Three spinless fermions in a double well, in one dimension

Three spinless fermions (ħ = m = 1) move in the continuum on the whole line, in the potential v(x) = −4/cosh²((x + 1)/0.75) − 4.5/cosh²((x − 1)/0.75). They have the softened dipolar repulsion w(r) = 1/(r² + 1)^(3/2). E is the lowest level.

Bounds, including those on v and orbital energies, are rounded outwards (lower ones down, upper ones up). Gaps come from the printed numbers.

Cutting the line at ±9 with Neumann conditions can only lower E, and v ≥ −0.001 outside. With one, two or three particles out there, their repulsion dropped and the rest bounded as below, the energy is at least −5.574 − 0.001 = −5.575, −3.134 − 2 × 0.001 = −3.136 or −3 × 0.001 = −0.003. So a lower bound for |x| < 9 holds on the whole line, up to −5.575.

Inside the cuts, orbitals 1 to 7 have energies of at least −3.134, −2.583, −0.867, −0.106, 0.021, 0.042, 0.192. Dropping w gives E ≥ −3.134 − 2.583 − 0.867 = −6.584.

A preliminary trial state gives E ≤ −5.95. Bazley's inequality w ≥ P[P(w + c)⁻¹P]⁻¹P − c holds for any projection P and shift c > 0. If P keeps the orbital products with energy under the cutoff −5.95 + 3c, all others stay at or above −5.95, and a finite matrix gives the bound. Projected singly, the pairs in the orbitals (1,2,3), even or odd under exchange, would trade means for harmonic means:
pair | number | ⟨w⟩ | 1/⟨1/(w + 0.05)⟩ − 0.05
(1,2) odd | 1 | 0.313 − 0.164 ≈ 0.149 | 0.098
(1,3) odd | 1 | 0.365 − 0.104 ≈ 0.261 | 0.142
(2,3) odd | 1 | 0.324 − 0.082 ≈ 0.242 | 0.102
First order is about −6.584 + 0.149 + 0.261 + 0.242 ≈ −5.932. The cutoff −5.8 keeps two states and gives −6.192. The best trial state's main configurations in the first eight orbitals have these uncertified weights.
orbitals | energy | in that matrix's lowest state | in the best trial state (hard-wall orbitals)
(1,2,3) | −3.134 − 2.583 − 0.867 = −6.584 | 1.0000 | 0.9780
(1,2,5) | −3.134 − 2.583 + 0.021 = −5.696 | left out | 0.0082
(1,2,7) | −3.134 − 2.583 + 0.192 = −5.525 | left out | 0.0071
(1,3,4) | −3.134 − 0.867 − 0.106 = −4.107 | left out | 0.0021
(1,3,6) | −3.134 − 0.867 + 0.042 = −3.959 | left out | 0.0003
all others | – | under 0.0005 | 0.0043

Rayleigh–Ritz with walls at ±9 gives upper bounds, and gaps are relative to w's effect, 0.624.
c | cutoff | Neumann states | lower | upper | gap | time
0.05 | −5.8 | 2 | −6.20 | −5.93 | 43% | 30 ms
0.5 | −4.45 | 9 | −6.028 | −5.947 | 13% | 40 ms
1 | −2.95 | 30 | −5.984 | −5.956 | 4.5% | 50 ms
2 | 0.05 | 188 | −5.9656 | −5.9591 | 1.0% | 90 ms
3 | 3.05 | 549 | −5.9623 | −5.9602 | 0.34% | 0.26 s
So −5.9623 ≤ E ≤ −5.9602. Removing particles in turn leaves two particles in [−5.57311, −5.57310], costing 0.38709 to 0.38920, then one particle in [−3.13377, −3.13376], costing 2.43933 to 2.43935.

Other repulsions give:
w | E
0.1/(r² + 1)^(3/2) | [−6.51795, −6.51791]
0.25/(r² + 1)^(3/2) | [−6.42169, −6.42148]
0.5/(r² + 1)^(3/2) | [−6.26442, −6.26371]
1.5/(r² + 1)^(3/2) | [−5.6797, −5.6761]